Bound states of a waveguide junction with three leads

· ↑ ·
A B →
C D ·
↓ · ·

A to D are unit squares. Each arrow continues its row or column to infinity. With hard walls, bound the eigenvalues λₙ of −∇² below the continuum.

Bounds are rounded outwards (lower ones down, upper ones up). Gaps and binding energies come from the printed numbers.

The leads are 1 wide, so the continuum's edge is π² = 9.869604. Cutting off the leads and separating these pieces, with Neumann conditions on all sides that aren't entirely wall, can only lower any level that lies below the edge:

piece | size | hard on | levels/π²
AB | 2×1 | left | (1/4)² + 0 = 1/16; (3/4)² + 0 = 9/16; too high: (1/4)² + 1 = 17/16
CD | 2×1 | left, right | (1/2)² + 0 = 1/4; too high: 1 + 0 = 1

With three values below 1, at most three levels lie there. Hard walls around ABCD (2×2, with 1/2) prove at least one.

Cut each lead off. A hard wall at the cut raises the levels. A Robin wall with the coefficient κ = √(t − ε), where t is that lead's threshold, can only lower any level that lies below the energy ε. With ε at the edge, finite elements (Lehmann–Goerisch from below, Ritz from above) bracket the count:

lead kept, in widths | Robin levels ≥ | hard levels ≤ | count | time
0 | 2.477, 5.693, 10.68 | 4.935, 12.34 | 1 to 2 | 0.3 s
1/2 | 4.108, 7.690, 10.76 | 4.259, 8.819, 11.90 | 2 | 0.5 s
3/2 | 4.182, 8.072, 10.24 | 4.185, 8.145, 11.19 | 2 | 0.6 s

Putting ε at each level gives the lower bounds below, and trial tails that decay at the rate κ give the upper ones. Binding is the edge minus the upper bound.

n | κ | lower | upper | binding/edge | gap/binding
1 | 2.384 | 4.18364 | 4.18367 | 57.6% | 0.00053%
2 | 1.327 | 8.10724 | 8.10737 | 17.9% | 0.0074%

So exactly two levels lie below the edge. The maps give the trial probabilities in percent (uncertified), with the sign of ψ, or ± where both signs matter.

n = 1, with 3% in the leads:
20 35
21 21

n = 2, with 27% in the leads:
 ±3 +36
−29  −5